Weighted clusters for the spin-1/2 ring-exchange model on a modulated simple cubic lattice, J = (0.3, 1, 0.6), K = 0.05

Spins 1/2 sit on an infinite simple cubic lattice with a periodic pattern of couplings. Its 3D cell has two sites (A, B), and A(1,0,0) is A shifted by (1,0,0) cells. Each cell's six bonds form three symmetry classes:
class 1, J₁ = 0.3: A–A(1,0,0), A–A(0,1,0) (making sheets)
class 2, J₂ = 1: B–B(1,0,0), B–B(0,1,0) (making sheets)
class 3, J₃ = 0.6: A–B, A–B(0,0,1) (making chains)
H = Σ J Sᵢ·Sⱼ + K Σ R counts each bond once, with K = 0.05 and ħ = 1. Each cell has a term R on the rings A–A(0,1,0)–B(0,1,0)–B, A–A(0,1,0)–B(0,1,1)–B(0,0,1), A–A(1,0,0)–B(1,0,0)–B and A–A(1,0,0)–B(1,0,1)–B(0,0,1). It is the cyclic permutation of the four spins plus its inverse. Bound the ground-state energy per site, e.

Bounds are rounded outwards (lower ones down, upper ones up), and a tiny safety margin can shift even round values. Unless stated otherwise, gaps and percentages come from the printed numbers.

Let c₁, c₂, c₃ be the means of ⟨S·S⟩ over each class and r that of ⟨R⟩ over the rings. Then e = 0.3 c₁ + c₂ + 0.6 c₃ + 0.1 r. One bond has S·S = −3/4, 1/4 at total spin 0, 1, with levels −0.225, 0.075 in class 1; −0.75, 0.25 in class 2; −0.45, 0.15 in class 3. R lies between −2 and 2. Term by term, e ≥ −0.225 − 0.75 − 0.45 − 2 × 0.1 = −1.6250.

Any state bounds e from above. These repeat a unit along the given cell vectors, perhaps with commuting or disjoint gates on top, so that interval arithmetic can evaluate them on the infinite lattice.
optimized unit | repeated by | e ≤
four unentangled spins | (1,1,0) (1,−1,0) (0,0,1) | −0.475 + 10⁻⁶
one 16-site cluster | (2,−2,0) (1,1,1) (1,1,−1) | −0.5299
one 16-site cluster joined by four 4-site gates | (2,−2,0) (1,1,1) (1,1,−1) | −0.5534

For Anderson's cluster bound, spread one cell's total couplings, 0.6 for c₁, 2 for c₂, 1.2 for c₃ and 0.2 for r, over the matching terms in a cluster, to make an operator W. Averaged over its symmetry copies, ⟨W⟩ = 2e in the ground state, so e ≥ λ/2 for its lowest eigenvalue λ. The weights can be tuned, and other terms added with weights that cancel over equivalent places, since neither changes that average. These are six of 48 clusters tried with tuned weights, each the best trade-off of bound and simplicity in its size range, except IV, picked as a weaker contrast:
I, a square with two of its 16 neighbours: A, B, B(1,0,0), A(1,0,0), A(−1,0,0), B(−1,0,0)
II, B with five of its six neighbours and two further sites: B, B(−1,0,0), A, A(0,0,−1), B(0,1,0), B(0,−1,0), A(−1,0,0), A(−1,0,−1)
III, a class-3 bond with nine of its ten neighbours: A, B, A(0,0,−1), A(1,0,0), A(−1,0,0), A(0,1,0), A(0,−1,0), B(1,0,0), B(−1,0,0), B(0,1,0), B(0,−1,0)
IV, a class-2 square with eight of its 16 neighbours: B, B(1,0,0), B(1,1,0), B(0,1,0), A, A(1,0,0), A(0,1,0), A(0,0,−1), A(1,1,0), A(1,0,−1), A(0,1,−1), A(1,1,−1)
V, B with its six neighbours and six further sites: B, B(−1,0,0), A, A(0,0,−1), B(1,0,0), B(0,1,0), B(0,−1,0), A(−1,0,0), A(−1,0,−1), A(0,1,0), A(0,−1,0), A(0,1,−1), A(0,−1,−1)
VI, a class-3 bond with its ten neighbours and four further sites: A, B, A(0,0,−1), B(0,0,1), A(1,0,0), A(−1,0,0), A(0,1,0), A(0,−1,0), B(1,0,0), B(−1,0,0), B(0,1,0), B(0,−1,0), A(1,0,−1), A(−1,0,−1), A(0,1,−1), A(0,−1,−1)

The table has certified lower bounds on e, with the number of free weights in brackets. The gap is from a row's best bound to the best trial state's energy, relative to 0.5784, that state's depth below the infinite-temperature energy 0.025.
cluster | sites | bonds by class | equal weights | tuned weights | added pair terms | added four-site terms | gap | seconds
I | 6 | 2+2+3 | −0.7892 | −0.7705 (1) | −0.7705 (2) | none free | 38% | <0.1
II | 8 | 2+3+4 | −0.7292 | −0.6947 (2) | −0.6944 (5) | −0.6817 (16) | 22% | 0.4
III | 11 | 4+4+6 | −0.6954 | −0.6379 (2) | −0.6368 (4) | −0.6311 (11) | 13% | 0.7
IV | 12 | 8+4+8 | −0.6901 | none free | none free | none free | 24% | 0.2
V | 13 | 6+4+8 | −0.6799 | −0.6319 (6) | −0.6265 (18) | not run | 13% | 2
VI | 16 | 8+4+11 | −0.6637 | −0.6198 (6) | −0.6105 (16) | not run | 9.9% | 23
On VI, tuned weights close 40% of the gap from −0.6637 and added pair terms 8.4%. The 11 sites of III beat the 12 of IV by 0.059.

Number the sites of VI from 1 to 16. Each row's terms share its weight evenly.
for | terms | equal weight | mean in a ground state of that W | tuned weight
c₁ | 1–5, 1–6, 1–7, 1–8 | 0.3 | −0.270 | 0.35
c₁ | 3–13, 3–14, 3–15, 3–16 | 0.3 | −0.354 | 0.25
c₂ | 2–9, 2–10, 2–11, 2–12 | 2 | −0.356 | 2
c₃ | 1–2 | 6/55 | −0.122 | 0.49
c₃ | 1–4 | 6/55 | −0.517 | 0.05
c₃ | 2–3 | 6/55 | −0.143 | 0.46
c₃ | 5–9, 6–10, 7–11, 8–12 | 24/55 | −0.372 | 0.1
c₃ | 9–13, 10–14, 11–15, 12–16 | 24/55 | −0.351 | 0.1
r | 1–5–9–2, 1–7–11–2, 6–1–2–10, 8–1–2–12 | 0.1 | −0.165 | 0.1
r | 3–13–9–2, 3–15–11–2, 14–3–2–10, 16–3–2–12 | 0.1 | −0.101 | 0.1
Equal weights let c₃ be −0.517 on 1–4 but −0.122 on the equivalent 1–2. Tuning gives these two terms the weights 0.050 and 0.49, and both means become −0.288 in a mixture of the tuned W's lowest states. For total Sᶻ = 0, 1, 2, 3, 4, W's lowest levels are −1.2395, −1.2395, −1.2395, −1.2015, −1.1503, and no other sector goes below the least of them. With these rounded weights, interval Cholesky factorization proves W ≥ −1.2395, so e ≥ −0.6198.

That optimum still tells apart operators that the lattice makes equivalent. Added terms equalize the sets (a), (b) and (c) in turn, each the best of up to four tried, using six of the ten further free weights.
set | added terms | mean just before its turn | weight
(a) | S·S on 1–9, 1–10, 1–11, 1–12 | 0.238 | 0.539
(a) | S·S on 2–5, 2–6, 2–7, 2–8 | 0.219 | −0.476
(a) | S·S on 2–13, 2–14, 2–15, 2–16 | 0.216 | −0.378
(a) | S·S on 3–9, 3–10, 3–11, 3–12 | 0.240 | 0.329
(a) | S·S on 4–5, 4–6, 4–7, 4–8 | 0.243 | −0.014
(b) | S·S on 1–3 | 0.190 | −0.267
(b) | S·S on 5–13, 6–14, 7–15, 8–16 | 0.234 | 0.267
(c) | S·S on 1–13, 1–14, 1–15, 1–16 | −0.228 | 0.094
(c) | S·S on 3–5, 3–6, 3–7, 3–8 | −0.237 | −0.094
The ten earlier weights are now 0.451, 0.149, 2, 0.526, 0.061, 0.446, 0.092, 0.075, 0.108, 0.092. With this rounding, W ≥ −1.2213, so e ≥ −0.6107, a gain of 0.0091. With unrounded weights, the three steps bring 58.6%, 38.7% and 2.7% of the gain. The table's −0.6105 comes from a separate certificate, with all 16 free weights tuned to seven decimals.

The best lower bound is the table's entry for VI with added pair terms, whose certificate isn't printed. So −0.6105 ≤ e ≤ −0.5534, which is 0.0784 to 0.1355 below the unentangled state's −0.475. Diagonalizing 16 sites with periods (2,−2,0) (1,1,1) (1,1,−1) gives an uncertified −0.6083.
uncertified mean | optimum of cluster VI | best trial state | difference × coefficient in e
c₁ | −0.3251 | −0.2980 | 0.0081
c₂ | −0.3390 | −0.3170 | 0.0220
c₃ | −0.2828 | −0.2496 | 0.0199
r | −0.0421 | 0.0265 | 0.0069
The last column adds up to 0.0569, which differs from cluster VI's gap of 0.0571 owing to rounding.

Retuning cluster V, without added terms, at other values of K gives these bounds, beside its uncertified means:
K | e ≥ | c₁ | c₂ | c₃ | r
−0.55 | −1.7251 | 0.25 | 0.25 | 0.25 | 2.00
−0.35 | −1.0503 | −0.20 | −0.15 | −0.23 | 1.00
−0.15 | −0.7605 | −0.35 | −0.28 | −0.35 | 0.55
0.25 | −0.8861 | −0.24 | −0.17 | −0.14 | −1.12
0.45 | −1.3520 | −0.22 | −0.13 | −0.15 | −1.19
0.85 | −2.3196 | −0.21 | −0.10 | −0.15 | −1.22
Used as a trial state at another K, the original ground state has energy e + (2r)(K − 0.05), which can't be below that row's bound. Since e ≤ −0.5534, K = 0.25 gives r ≥ (−0.8861 + 0.5534)/0.4 ≥ −0.832 and K = −0.15 gives r ≤ (−0.7605 + 0.5534)/(−0.4) ≤ 0.518.